Driven Jaynes–Cummings model: lowest level of a sector

A doublet (σz = ±1, σ₊ = σ₋† = |↑⟩⟨↓|) couples to an untruncated oscillator a. In units of a's quantum,
H = a†a + 2.5σz + 0.4(aσ₊ + a†σ₋) + 0.25(σ₊ + σ₋).
Enclose the lowest energy E among the states that H connects to |0,↓⟩ (no quanta).

Bounds are rounded outwards (lower ones down, upper ones up). Gaps, misses and percentage errors come from the printed numbers.

aσ₊ annihilates |0,↓⟩, and σ₊ and a†σ₋ alternately generate |0,↓⟩, |0,↑⟩, |1,↓⟩, |1,↑⟩, |2,↓⟩, …. In this chain d(n) = ⟨n|H|n⟩ and β(n) = ⟨n−1|H|n⟩², counting sites from 0.
|j,↓⟩: d(2j) = j − 2.5, β(2j) = 0.16j.
|j,↑⟩: d(2j+1) = j + 2.5, β(2j+1) = 0.0625.
Thus d = −2.5, 2.5, −1.5, 3.5, −0.5, 4.5, 0.5, 5.5, … and β = 0, 0.0625, 0.16, 0.0625, 0.32, 0.0625, 0.48, 0.0625, ….

For any weight q > 0, a link can lower the energy by at most qψ(n)² + (β/q)ψ(n−1)², by a completed square. So H ≥ diag R, with R(n) = d(n) − q(n) − β(n+1)/q(n+1) and q(0) = 0. The weights q(2j) = j and q(2j+1) = 2.5 give
R(2j) = j − 2.5 − j − 0.025 = −2.525,
R(2j+1) = j + 2.5 − 2.5 − 0.16 = j − 0.16.
So R = −2.525, −0.16, −2.525, 0.84, −2.525, … and E ≥ R(0) = −2.525.

Now keep sites 0 to 3 exact. For the tail, q(2j) = 0.8j and q(2j+1) = 5 give
R(2j) = j − 2.5 − 0.8j − 0.0125 = 0.2j − 2.5125,
R(2j+1) = j + 2.5 − 5 − 0.2 = j − 2.7.
Beyond site 3, R(n) ≥ R(4) = −2.1125 ≥ x = −2.513, so there the pivots of H − x, eliminated inwards by p(n) = d(n) − x − β(n+1)/p(n+1), are at least q(n). From q(4) = 1.6, rounding down:
p(3): 6.013 − 0.32/1.6 → 5.813
p(2): 1.013 − 0.0625/5.813 → 1.0022
p(1): 5.013 − 0.16/1.0022 → 4.8533
p(0): 0.013 − 0.0625/4.8533 → 0.0001
All are positive, so E ≥ −2.513. The state ψ = (100, −5, 2) has Σψ² = 10029 and Σdψ² = −25000 + 62.5 − 6 = −24943.5, and the links subtract 2(500√0.0625 + 10√0.16) ≥ 258, so ⟨H⟩ ≤ (−24943.5 − 258)/10029 ≤ −2.5128.

The coupling lowers the level by S = d(0) − E ≈ 0.0129. Each row is a separate certificate, whose pivots keep more digits than the worked ones.
last site kept | lower (pivots) | upper (chain cut there) | gap/S | time
1 | −2.51299 | −2.51246 | 0.041 | 3 ms
2 | −2.5128788 | −2.5128735 | 4.1e-4 | 2 ms
3 | −2.51287806 | −2.51287790 | 1.2e-5 | 3 ms
4 | −2.5128780237 | −2.5128780228 | 7.0e-8 | 3 ms

The bound −2.525 misses by 94% of S, of which 52% is ⟨R⟩ − R(0) and 48% the dropped squares. Uncertified, ⟨a†a⟩ ≈ 4.22e-4 and ⟨σz⟩ ≈ −0.995.

Second-order perturbation theory about site 0 gives −2.5 − 0.0625/5 ≈ −2.51250000, which is too high by 2.9% of S. Fourth order adds (0.0625/5²)(0.0625/5 − 0.16/1) ≈ −0.00036875, and the sum, −2.51286875, is too high by 0.072% of S.

With the couplings scaled by λ, new round weights, and the miss and S taken from each row's upper bound:
λ | bound from the least R | E | its miss/S
0.25 | −2.503125 | [−2.500783, −2.500782] | 300%
0.5 | −2.50625 | [−2.50315, −2.50314] | 99%
1.5 | −2.5563 | [−2.5301, −2.5300] | 88%
2 | −2.56250 | [−2.55653, −2.55652] | 11%
3 | −2.6875 | [−2.6499, −2.6498] | 25%